Concavity in a coupling for the quantum Blume–Capel model on a triangle

The bonds ⟨ij⟩ are 1–2, 1–3, 2–3. For spins 1, H = Σ J SᵢᶻSⱼᶻ + Σ D (Sᵢᶻ)² − Σ h Sᵢˣ. Bound the lowest eigenvalue E(D) over the whole range given, and at its midpoint the ground-state mean O of dH/dD, which is Σ (Sᵢᶻ)².
  (a) J = −1; h = 2; −4 ≤ D ≤ 2
  (b) J = 1; h = 2; 3 ≤ D ≤ 5
  (c) J = −3; h = 4; 1 ≤ D ≤ 3

Bounds are rounded outwards (lower ones down, upper ones up). Percentages come from the rounded numbers as printed.

(a) To avoid roots, write each coefficient as ψ times √2 for every site with Sᶻ = 0. No off-diagonal element is positive, so by Perron–Frobenius some ground state is nonnegative and has every symmetry. Up to the site permutations (1 2 3) and (1 2), and flipping all spins, the amplitudes (with their weights) are ψ₁ on ↑↑↑ (2), ψ₂ on ↑↑0 (12), ψ₃ on ↑↑↓ (6), ψ₄ on ↑00 (24), ψ₅ on ↑0↓ (12), ψ₆ on 000 (8). The weight w counts the configurations that share an amplitude, times 2 for each site with Sᶻ = 0. H is symmetric for the squared norm Σ wψ², and ⟨H⟩ = Σ wψ(Hψ)/Σ wψ². On the amplitudes, H acts as
  (Hψ)₁ = (−3 + 3D)ψ₁ − 6ψ₂
  (Hψ)₂ = −ψ₁ + (−1 + 2D)ψ₂ − ψ₃ − 4ψ₄
  (Hψ)₃ = −2ψ₂ + (1 + 3D)ψ₃ − 4ψ₅
  (Hψ)₄ = −2ψ₂ + Dψ₄ − 2ψ₅ − 2ψ₆
  (Hψ)₅ = −2ψ₃ − 4ψ₄ + (1 + 2D)ψ₅
  (Hψ)₆ = −6ψ₄

For any positive ψ, the lowest level is a weighted average of the entry-by-entry ratios Hψ/ψ, as the overlap of ψ with that nonnegative ground state shows. So the least ratio is a lower bound (Barta). Barta's bound at the two ends:
  at D = −4, ψ = (43, 8, 5, 2, 2, 1) gives Hψ = (−693, −128, −79, −30, −32, −12) and E ≥ −693/43 ≥ −16.12
  at D = 2, ψ = (24, 26, 12, 35, 19, 56) gives Hψ = (−84, −98, −44, −132, −69, −210) and E ≥ −132/35 ≥ −3.78
A minimum of linear functions is concave, so in between E lies above the chord through these bounds: E ≥ −7.896 + 2.056D, with its left end kept and its slope rounded down.

The trial state (15, 6, 3, 3, 2, 2) gives
  E ≤ [−2430 − 2592 − 306 − 1440 − 384 − 288 + (1350 + 864 + 162 + 216 + 96)D]/(450 + 432 + 54 + 216 + 48 + 32) = (−7440 + 2688D)/1232,
so −9.952 ≤ E(−1) ≤ −8.22. The midpoint's ground state is a trial state at both ends, so E(midpoint ± s) ≤ E(midpoint) ± sO. Thus (−3.78 + 8.22)/3 ≤ O ≤ (−8.22 + 16.12)/3, or 1.480 ≤ O ≤ 2.634. Numerically (uncertified) E(−1) ≈ −8.252 and O ≈ 2.222, so the range is 52% of |O|.

(b) Now
  (Hψ)₁ = (3 + 3D)ψ₁ − 6ψ₂
  (Hψ)₂ = −ψ₁ + (1 + 2D)ψ₂ − ψ₃ − 4ψ₄
  (Hψ)₃ = −2ψ₂ + (−1 + 3D)ψ₃ − 4ψ₅
  (Hψ)₄ = −2ψ₂ + Dψ₄ − 2ψ₅ − 2ψ₆
  (Hψ)₅ = −2ψ₃ − 4ψ₄ + (−1 + 2D)ψ₅
  (Hψ)₆ = −6ψ₄

Barta's bound at the two ends:
  at D = 3, ψ = (5, 12, 8, 26, 15, 51) gives Hψ = (−12, −33, −20, −78, −45, −156) and E ≥ −52/17 ≥ −3.06
  at D = 5, ψ = (2, 5, 3, 15, 6, 42) gives Hψ = (6, −10, 8, −31, −12, −90) and E ≥ −15/7 ≥ −2.15
The chord gives E ≥ −4.425 + 0.455D.

The trial state (1, 2, 1, 5, 2, 12) gives
  E ≤ [−18 − 480 − 78 − 3840 − 576 − 2880 + (6 + 96 + 18 + 600 + 96)D]/(2 + 48 + 6 + 600 + 48 + 1152) = (−7872 + 816D)/1856,
so −2.605 ≤ E(4) ≤ −2.48. The ends then give (−2.15 + 2.48) ≤ O ≤ (−2.48 + 3.06), or 0.330 ≤ O ≤ 0.580. Numerically E(4) ≈ −2.492 and O ≈ 0.444, so the range is 56% of |O|.

(c) Now
  (Hψ)₁ = (−9 + 3D)ψ₁ − 12ψ₂
  (Hψ)₂ = −2ψ₁ + (−3 + 2D)ψ₂ − 2ψ₃ − 8ψ₄
  (Hψ)₃ = −4ψ₂ + (3 + 3D)ψ₃ − 8ψ₅
  (Hψ)₄ = −4ψ₂ + Dψ₄ − 4ψ₅ − 4ψ₆
  (Hψ)₅ = −4ψ₃ − 8ψ₄ + (3 + 2D)ψ₅
  (Hψ)₆ = −12ψ₄

Barta's bound at the two ends:
  at D = 1, ψ = (60, 28, 12, 19, 12, 20) gives Hψ = (−696, −324, −136, −221, −140, −228) and E ≥ −35/3 ≥ −11.67
  at D = 3, ψ = (58, 42, 17, 42, 23, 58) gives Hψ = (−504, −360, −148, −366, −197, −504) and E ≥ −61/7 ≥ −8.72
The chord gives E ≥ −13.145 + 1.475D.

The trial state (14, 8, 3, 7, 4, 8) gives
  E ≤ [−6216 − 10944 − 990 − 13440 − 2688 − 5376 + (1176 + 1536 + 162 + 1176 + 384)D]/(392 + 768 + 54 + 1176 + 192 + 512) = (−39654 + 4434D)/3094,
so −10.195 ≤ E(2) ≤ −9.95. The ends then give (−8.72 + 9.95) ≤ O ≤ (−9.95 + 11.67), or 1.230 ≤ O ≤ 1.720. Numerically E(2) ≈ −9.965 and O ≈ 1.445, so the range is 34% of |O|.